Order of two Bloch levels at M in a hexagonal lattice with space group P31c

A particle in the infinite continuum has H = −∇² + V, with

V = 0.2 C₁ + 0.2 C₂ − 0.1 C₃
C₁ = [sin x − sin y − sin(x − y)] sin z
C₂ = sin 2z
C₃ = sin(2x − y) − sin(x − 2y) − sin(x + y)

The coordinates are the phases bᵢ·r of the cell's reciprocal basis, so ∇² = ∂x² + ∂x∂y + ∂y² + 0.5∂z², with energies in units of ħ²b₁²/2m. Reciprocal vectors G = (h, j, l) have integer entries, and |G|² = h² + hj + j² + 0.5l².

At Bloch vector k = (1/2, 0, 0), sector A is odd under (x, y, z) → (−x, −x + y, z + π). Sector B is even under (−x, −x + y, z + π). Bound their lowest levels, E_A and E_B, and Δ = E_B − E_A.

Bounds are rounded outwards (lower ones down, upper ones up), and each term in a sum's upper bound is rounded up. Percentages and bounds on Δ come from the printed numbers.

Term by term V ≥ −(0.2×3 + 0.2×1 + 0.1×3) = −1.1, and subdividing the cell proves V ≥ v = −0.625.

Sector A has symmetrized waves of kinetic energy 0.25, 0.75, 0.75, …, of which eleven are needed.

function | kinetic energy t | mean square
f₁ = sin(x/2) | 0.25 | 1/2
f₂ = cos(x/2) sin z | 0.75 | 1/4
f₃ = sin(x/2 − y + z) | 1.25 | 1/2
f₄ = sin(x/2 − y − z) | 1.25 | 1/2
f₅ = cos(3x/2 − y) − cos(x/2 + y) | 1.75 | 1
f₆ = sin(3x/2 − y + z) − sin(x/2 + y − z) | 2.25 | 1
f₇ = sin(3x/2 − y − z) − sin(x/2 + y + z) | 2.25 | 1
f₈ = sin(x/2) sin 2z | 2.25 | 1/4
f₉ = cos(3x/2) sin z | 2.75 | 1/4
f₁₀ = cos(3x/2 − 2y) − cos(x/2 − 2y) | 3.25 | 1
f₁₁ = cos(5x/2 − y) − cos(3x/2 + y) | 4.75 | 1

C₁f₁ = (1/2) f₂ − (1/2) f₃ + (1/2) f₄ + (1/4) f₆ − (1/4) f₇ − (1/2) f₉
C₂f₁ = f₈
C₃f₁ = (1/2) f₅ + (1/2) f₁₀ − (1/2) f₁₁
Vf₁ = 0.1 f₂ − 0.1 f₃ + 0.1 f₄ − 0.05 f₅ + 0.05 f₆ − 0.05 f₇ + 0.2 f₈ − 0.1 f₉ − 0.05 f₁₀ + 0.05 f₁₁

So f₁ has energy θ = 0.25, and squared couplings (after normalization) w₂ = 0.1²/2 = 0.005, w₃ = 0.1² = 0.01, w₄ = 0.1² = 0.01, w₅ = 0.05²×2 = 0.005, w₆ = 0.05²×2 = 0.005, w₇ = 0.05²×2 = 0.005, w₈ = 0.2²/2 = 0.02, w₉ = 0.1²/2 = 0.005, w₁₀ = 0.05²×2 = 0.005 and w₁₁ = 0.05²×2 = 0.005. W = V − v is nonnegative with mean 0.625 in f₁, so Cauchy–Schwarz gives W ≥ |Wf₁⟩⟨Wf₁|/⟨f₁, Wf₁⟩ (Aronszajn). This rank-one term lifts the lowest level of −∇² + v from −0.375 to at least E, for any E between that and the next level, 0.125, at which Σ w/(t + v − E) ≤ 0.625²/(E + 0.375) − 0.625. At E = 0.09 the left side is 0.005/0.035 + 0.02/0.535 + 0.005/1.035 + 0.03/1.535 + 0.005/2.035 + 0.005/2.535 + 0.005/4.035 ≤ 0.143 + 0.038 + 0.005 + 0.020 + 0.003 + 0.002 + 0.002 = 0.213 and the right is at least 0.215, so E_A ≥ 0.09. V averages 0 in f₂, so f₁ + u f₂ has energy (0.25 + 0.1 u + 0.375 u²)/(1 + 0.5 u²), and u = −0.2 gives E_A ≤ 0.25.

Sector B starts at t = 0.25, 0.75, 0.75, …, of which nine are needed.

function | t | mean square
g₁ = cos(x/2) | 0.25 | 1/2
g₂ = sin(x/2) sin z | 0.75 | 1/4
g₃ = sin(3x/2 − y) − sin(x/2 + y) | 1.75 | 1
g₄ = cos(3x/2 − y + z) − cos(x/2 + y − z) | 2.25 | 1
g₅ = cos(3x/2 − y − z) − cos(x/2 + y + z) | 2.25 | 1
g₆ = cos(x/2) sin 2z | 2.25 | 1/4
g₇ = sin(3x/2) sin z | 2.75 | 1/4
g₈ = sin(3x/2 − 2y) + sin(x/2 − 2y) | 3.25 | 1
g₉ = sin(5x/2 − y) − sin(3x/2 + y) | 4.75 | 1

C₁g₁ = (1/2) g₂ + (1/4) g₄ − (1/4) g₅ + (1/2) g₇
C₂g₁ = g₆
C₃g₁ = (1/2) g₃ − (1/2) g₈ + (1/2) g₉
Vg₁ = 0.1 g₂ − 0.05 g₃ + 0.05 g₄ − 0.05 g₅ + 0.2 g₆ + 0.1 g₇ + 0.05 g₈ − 0.05 g₉

Here θ = 0.25, and w₂ = 0.1²/2 = 0.005, w₃ = 0.05²×2 = 0.005, w₄ = 0.05²×2 = 0.005, w₅ = 0.05²×2 = 0.005, w₆ = 0.2²/2 = 0.02, w₇ = 0.1²/2 = 0.005, w₈ = 0.05²×2 = 0.005 and w₉ = 0.05²×2 = 0.005. Now W has mean 0.625, and E = 0.09 lies between −0.375 and 0.125. The sum is 0.005/0.035 + 0.005/1.035 + 0.03/1.535 + 0.005/2.035 + 0.005/2.535 + 0.005/4.035 ≤ 0.143 + 0.005 + 0.020 + 0.003 + 0.002 + 0.002 = 0.175, against 0.625²/0.465 − 0.625 ≥ 0.215, so E_B ≥ 0.09. V averages 0 in g₂, so g₁ + u g₂ has energy (0.25 + 0.1 u + 0.375 u²)/(1 + 0.5 u²), and u = −0.2 gives E_B ≤ 0.25.

So far −0.16 ≤ Δ ≤ 0.16, which leaves the order open. Now let P project on a sector's n functions of least kinetic energy, listed above or not. Ritz's upper bound ignores the rest. Schur's lower bound keeps the couplings to them, but lowers V to −0.625 among them. Aronszajn's lowers W = V + 0.625 ≥ 0 to WP(PWP)⁻¹PW, and also bounds the second level, which Temple's inequality needs.

sector | n | Ritz (upper) | Schur | Aronszajn | Temple | (upper − best lower)/splitting | time
A | 1 | 0.25 | 0.07 | 0.09 | no bound | 880% | 5 ms
A | 3 | 0.240 | 0.165 | 0.172 | 0.057 | 374% | 4 ms
A | 7 | 0.221 | 0.187 | 0.189 | 0.094 | 176% | 4 ms
A | 16 | 0.2022 | 0.1958 | 0.1959 | 0.1635 | 35% | 6 ms
A | 48 | 0.197147 | 0.197052 | 0.197054 | 0.195881 | 0.51% | 14 ms
A | 111 | 0.1970633 | 0.1970614 | 0.1970614 | 0.1970213 | 0.010% | 40 ms
A | 252 | 0.19706153 | 0.19706152 | 0.19706152 | 0.19706146 | 5.5×10⁻⁵% | 0.2 s
B | 1 | 0.25 | 0.08 | 0.09 | no bound | 880% | 4 ms
B | 5 | 0.239 | 0.205 | 0.207 | 0.071 | 176% | 4 ms
B | 14 | 0.2203 | 0.2139 | 0.2141 | 0.1714 | 34% | 6 ms
B | 32 | 0.2166 | 0.2150 | 0.2150 | 0.1990 | 8.8% | 8 ms
B | 75 | 0.215263 | 0.215248 | 0.215248 | 0.214938 | 0.082% | 21 ms
B | 168 | 0.21524932 | 0.21524925 | 0.21524925 | 0.21524679 | 0.00038% | 65 ms

Hence 0.01818772 ≤ Δ ≤ 0.01818780, and A is lower. Among all the levels at this k (uncertified), E_A is band 1 and E_B is band 2.

First-order perturbation theory gives Δ = 0, missing the splitting. Second order gives 0.25 − 0.005/0.5 − 0.02/1 − 0.005/1.5 − 0.03/2 − 0.005/2.5 − 0.005/3 − 0.005/4.5 ≈ 0.196889 for A, which is provably too low, by about 0.95% of |Δ|. For B it gives 0.25 − 0.005/0.5 − 0.005/1.5 − 0.03/2 − 0.005/2.5 − 0.005/3 − 0.005/4.5 ≈ 0.216889, which is provably too high, by about 9.0% of |Δ|.

Against E_A ≈ 0.19706, at n = 7 the Ritz value, 0.22055, is 0.02349 too high and the Schur bound, 0.18743, is 0.00963 too low. The omitted part of the state has mean kinetic energy 2.3 and mean potential −0.05 (uncertified), where the bound assumes −0.625. Giving every omitted function the least of their kinetic energies, 1.75, makes the Schur bound 0.16641, which multiplies its error by 3.2. Using the floor −1.1 instead makes the Schur bound 0.17028, which multiplies its error by 2.8.